Lowest level of a quantum-well structure with 150 meV barriers

In this cross-section the outer rectangles reach to infinity. The inner columns are 4, 3 and 3 nm wide, and the inner rows, from the top, 3, 8 and 5 nm high.

  1    2    3    4    5
  6   [7]  [8]   9   10
 11   12  [13] [14]  15
 16  [17] [18] [19]  20
 21   22   23  [24]  25

Brackets mark the well material, with V = 0 and effective mass m = 0.067. Elsewhere V = 150 meV and m = 0.084. Bound the lowest level E of −∇·c∇ + V in the plane, where c = (38.1/m) meV·nm², and its binding energy below the continuum of the quantum wells. Where is the coarse lower bound's slack?

Bounds, including those on the binding energy, are rounded outwards (lower ones down, upper ones up). Gaps and binding energies come from the printed bounds.

In meV and nm, c = 568.7 in the well and 453.6 outside. Motion along any one column or row costs at least that line's one-dimensional lowest level ε.

line | well widths | ε ≥
column 1, 6, 11, 16, 21 | no well | 150
column 2, 7, 12, 17, 22 | 3 nm and 5 nm | 61.2
column 3, 8, 13, 18, 23 | 16 nm | 13.4
column 4, 9, 14, 19, 24 | unbounded | 0
column 5, 10, 15, 20, 25 | no well | 150
row 1, 2, 3, 4, 5 | no well | 150
row 6, 7, 8, 9, 10 | 7 nm | 42.5
row 11, 12, 13, 14, 15 | 6 nm | 50.7
row 16, 17, 18, 19, 20 | 10 nm | 26.9
row 21, 22, 23, 24, 25 | 3 nm | 93.3

The outermost lines put the continuum's edge between 93.3607 and 93.3608. With ε as the potential along the other axis, and the smaller c throughout, the adiabatic bound is E ≥ 44.5 by columns and 51.6 by rows. Hard walls around a 6×13 nm rectangle give E ≤ 568.7×205π²/6084 ≤ 189.2, too high to show binding.

Hersch's method gives each shared border its own number p, and adds p∫ψ² over that border to the energy on one side and −p∫ψ² on the other, which changes nothing in total. Each rectangle then separates into intervals with these Robin coefficients at their ends (c∂ψ/∂n + pψ = 0), and E is at least the lowest rectangle's level. The table gives each interval's two coefficients and its ground state, with rounded constants and coordinates measured within the rectangle, and adds up the exact levels, each rounded down.

rectangle | x ends: ground state | y ends: ground state | level ≥
1 | (open, −164): exp(0.362x) | (−123, open): exp(−0.271y) | 150 − 59.3 − 33.4 = 57.3
2 | (164, −31): sin(0.186x + 0.47) | (−222, open): exp(−0.489y) | 150 + 15.6 − 108.7 = 56.9
3 | (31, 97): cos(0.289x − 0.23) | (−244, open): exp(−0.538y) | 150 + 37.9 − 131.3 = 56.6
4 | (−97, 117): sinh(0.197(3−x) + 1.0) | (−185, open): exp(−0.408y) | 150 − 17.6 − 75.5 = 56.9
5 | (−117, open): exp(−0.258x) | (−169, open): exp(−0.373y) | 150 − 30.2 − 63.0 = 56.8
6 | (open, −252): exp(0.556x) | (39, 123): cos(0.321y − 0.26) | 150 − 140.1 + 46.7 = 56.6
7 | (252, −103): sinh(0.105x + 0.24) | (26, 222): cos(0.333y − 0.14) | −6.3 + 63.2 = 56.9
8 | (103, 100): cos(0.330x − 0.50) | (−115, 244): sinh(0.0954(3−y) + 0.23) | 62.0 − 5.2 = 56.8
9 | (−100, 147): sinh(0.183(3−x) + 0.64) | (−187, 185): cosh(0.413(3−y) + 2.6) | 150 − 15.2 − 77.3 = 57.5
10 | (−147, open): exp(−0.324x) | (−147, 169): sinh(0.316(3−y) + 1.3) | 150 − 47.7 − 45.4 = 56.9
11 | (open, −171): exp(0.377x) | (−106, −39): cosh(0.251(8−y) − 0.36) | 150 − 64.5 − 28.7 = 56.8
12 | (171, −177): cosh(0.391x + 2.0) | (−95, −26): cosh(0.228(8−y) − 0.26) | 150 − 69.3 − 23.7 = 57.0
13 | (177, 17): cos(0.301x − 0.80) | (−20, 115): sin(0.0970(8−y) + 0.45) | 51.3 + 5.3 = 56.6
14 | (−17, 217): cos(0.278x + 0.11) | (5, 187): sin(0.150(8−y) + 0.43) | 43.9 + 12.8 = 56.7
15 | (−217, open): exp(−0.478x) | (6, 147): sin(0.152(8−y) + 0.44) | 150 − 103.9 + 10.5 = 56.6
16 | (open, −245): exp(0.540x) | (137, 106): cos(0.294y − 0.80) | 150 − 132.4 + 39.2 = 56.8
17 | (245, −70): sin(0.130x + 0.29) | (214, 95): cos(0.288y − 0.92) | 9.5 + 47.2 = 56.7
18 | (70, 23): cos(0.226x − 0.50) | (175, 20): cos(0.221y − 0.95) | 28.9 + 27.8 = 56.7
19 | (−23, 216): cos(0.269x + 0.15) | (116, −5): cos(0.167y − 0.89) | 41.0 + 15.7 = 56.7
20 | (−216, open): exp(−0.476x) | (71, −6): cos(0.146y − 0.82) | 150 − 102.9 + 9.6 = 56.7
21 | (open, −153): exp(0.337x) | (open, −137): exp(0.302y) | 150 − 51.7 − 41.4 = 56.9
22 | (153, −46): sin(0.137x + 0.39) | (open, −214): exp(0.472y) | 150 + 8.5 − 101.0 = 57.5
23 | (46, −89): cosh(0.238x + 0.45) | (open, −175): exp(0.386y) | 150 − 25.8 − 67.6 = 56.6
24 | (89, 193): cos(0.376x − 0.39) | (open, −116): exp(0.204y) | 80.4 − 23.7 = 56.7
25 | (−193, open): exp(−0.426x) | (open, −71): exp(0.157y) | 150 − 82.2 − 11.2 = 56.6

Hence E ≥ 56.6, set by rectangles 3, 6, 13, 15, 23 and 25. Subdividing tightens this. Each row below uses the optimal p on its grid for the lower bound, and Rayleigh–Ritz with piecewise biquadratic functions for the upper one. Those end in exponential tails.

parts per inner side | per open side | numbers p | lower | upper | gap/binding | time
1 | 1 | 40 | 56.80 | 58.17 | 3.8% | 7 ms
2 | 2 | 180 | 57.13 | 57.50 | 1.0% | 20 ms
4 | 4 | 760 | 57.318 | 57.406 | 0.24% | 60 ms
8 | 8 | 3120 | 57.374 | 57.397 | 0.064% | 0.4 s
16 | 17 | 13284 | 57.3901 | 57.3956 | 0.015% | 2.0 s

It binds by 35.9651 to 35.9707 meV (the table divides by the first), where the adiabatic bound allows 41.8 and the certificate 36.8.

With undivided rectangles, the best p makes all 25 levels equal, and their Lagrange multipliers act as probabilities. On the best trial state the 25 inequalities have a total slack of 57.3956 − 56.80 ≈ 0.60. The shares, uncertified, are:

rectangle | multiplier | trial probability | slack
13 | 20.9% | 20.9% | 11.1%
14 | 18.1% | 18.2% | 1.9%
18 | 17.0% | 17.0% | 8.0%
19 | 12.6% | 13.0% | 2.2%
17 | 10.0% | 9.4% | 10.1%
12 | 5.0% | 5.3% | 27.7%
15 | 3.0% | 3.1% | 0.3%
24 | 3.2% | 2.9% | 10.0%
20 | 2.1% | 2.2% | 0.1%
23 | 1.9% | 2.0% | 13.1%
8 | 1.4% | 1.4% | 3.5%
22 | 1.0% | 1.0% | 2.0%
7 | 0.8% | 0.7% | 2.5%
9 | 0.6% | 0.7% | 2.2%
25 | 0.8% | 0.7% | 1.4%
16 | 0.7% | 0.6% | 0.7%
11 | 0.3% | 0.3% | 0.9%
10 | 0.1% | 0.1% | 0.7%
21 | 0.1% | 0.1% | 0.8%
the other six together | 0.4% | 0.4% | 0.8%